The bottom of a frustrated band on an infinite decorated chain of four sites per cell

The operator cᵢ† puts a particle on site i. H is the sum of h over all shifts of the site numbers by multiples of 4. Enclose the lowest one-particle energy E₀ for
  (a) h = (c₁†c₃ + c₂†c₃ + 2c₂†c₄ − 2c₃†c₅ − 2c₄†c₇ + h.c.) + c₁†c₁ + c₂†c₂ + 2c₄†c₄
  (b) h = (−2c₁†c₃ + c₂†c₃ + c₂†c₄ − 2c₃†c₅ + c₄†c₇ + h.c.) + 2c₂†c₂
  (c) h = (−c₁†c₃ + c₂†c₃ + c₂†c₄ − 2c₃†c₅ + c₄†c₇ + h.c.) + 2c₃†c₃
  (d) h = (−c₁†c₃ + c₂†c₃ − 2c₂†c₄ − c₃†c₅ − c₄†c₇ + h.c.) + c₁†c₁ + 2c₂†c₂ + 2c₃†c₃ + c₄†c₄

Bounds are rounded outwards (lower ones down, upper ones up). Percentages come from the rounded numbers as printed.

(a) For amplitudes that gain a phase z = exp(ik) per cell, H becomes
  [1, 0, 1 − 2z⁻¹, 0]
  [0, 1, 1, 2]
  [1 − 2z, 1, 0, −2z⁻¹]
  [0, 2, −2z, 2]
Making every hopping negative can only lower E₀, as replacing ψ by |ψ| shows. The least ratio Hψ/ψ of any positive ψ is then a lower bound (Barta). With all hoppings negative and z = 1, (6, 5, 9, 5) goes to (−21, −14, −33, −18), so E₀ ≥ −11/3 ≥ −3.67.

With the true signs, and x = cos k in [−1, 1], the leading minors of H + 3.1 are
  4.1
  16.81
  16.4x + 27.511 ≥ 11.111, least at x = −1
  34.84x + 42.2261 ≥ 7.3861, least at x = −1
The last is never negative and the others are positive, so by Sylvester's criterion E₀ ≥ −3.1. But det(H + 3) = 32x + 28 is −4 at x = −1, so a level lies below −3.

Hence −3.1 ≤ E₀ ≤ −3, a gap of 2.5% of the upper bound's depth below the spectrum's mean (at 1). Numerically (uncertified) E₀ ≈ −3.0367, so the lower bound has 63% of the slack.

(b) Now H(z) is
  [0, 0, −2 − 2z⁻¹, 0]
  [0, 2, 1, 1]
  [−2 − 2z, 1, 0, z⁻¹]
  [0, 1, z, 0]
With all hoppings negative and z = 1, (8, 2, 9, 3) goes to (−36, −8, −37, −11), so E₀ ≥ −9/2 = −4.5.

With the true signs, the leading minors of H + 4.2 are
  4.2
  26.04
  −49.6x + 55.568 ≥ 5.968, least at x = 1
  −191.92x + 197.7056 ≥ 5.7856, least at x = 1
So E₀ ≥ −4.2. But det(H + 4.1) = −183.88x + 169.7081 is −14.1719 at x = 1, so a level lies below −4.1.

Hence −4.2 ≤ E₀ ≤ −4.1, a gap of 2.2% of the upper bound's depth below the spectrum's mean (at 1/2). Numerically E₀ ≈ −4.1721, so the upper bound has 72% of the slack.

(c) Now H(z) is
  [0, 0, −1 − 2z⁻¹, 0]
  [0, 0, 1, 1]
  [−1 − 2z, 1, 2, z⁻¹]
  [0, 1, z, 0]
With all hoppings negative and z = 1, (9, 5, 8, 5) goes to (−24, −13, −21, −13), so E₀ ≥ −8/3 ≥ −2.67.

With the true signs, the leading minors of H + 2.4 are
  2.4
  5.76
  −9.6x + 10.944 ≥ 1.344, least at x = 1
  −14.24x + 14.9456 ≥ 0.7056, least at x = 1
So E₀ ≥ −2.4. But det(H + 2.3) = −12.56x + 10.3981 is −2.1619 at x = 1, so a level lies below −2.3.

Hence −2.4 ≤ E₀ ≤ −2.3, a gap of 3.6% of the upper bound's depth below the spectrum's mean (at 1/2). Numerically E₀ ≈ −2.3776, so the upper bound has 78% of the slack.

(d) Now H(z) is
  [1, 0, −1 − z⁻¹, 0]
  [0, 2, 1, −2]
  [−1 − z, 1, 2, −z⁻¹]
  [0, −2, −z, 1]
With all hoppings negative and z = 1, (5, 5, 6, 6) goes to (−7, −8, −9, −10), so E₀ ≥ −5/3 ≥ −1.67.

With the true signs, the leading minors of H + 1.2 are
  2.2
  7.04
  −6.4x + 13.928 ≥ 7.528, least at x = 1
  2.72x + 3.4416 ≥ 0.7216, least at x = −1
So E₀ ≥ −1.2. But det(H + 1.1) = 3.38x + 0.4001 is −2.9799 at x = −1, so a level lies below −1.1.

Hence −1.2 ≤ E₀ ≤ −1.1, a gap of 3.8% of the upper bound's depth below the spectrum's mean (at 3/2). Numerically E₀ ≈ −1.1819, so the upper bound has 82% of the slack.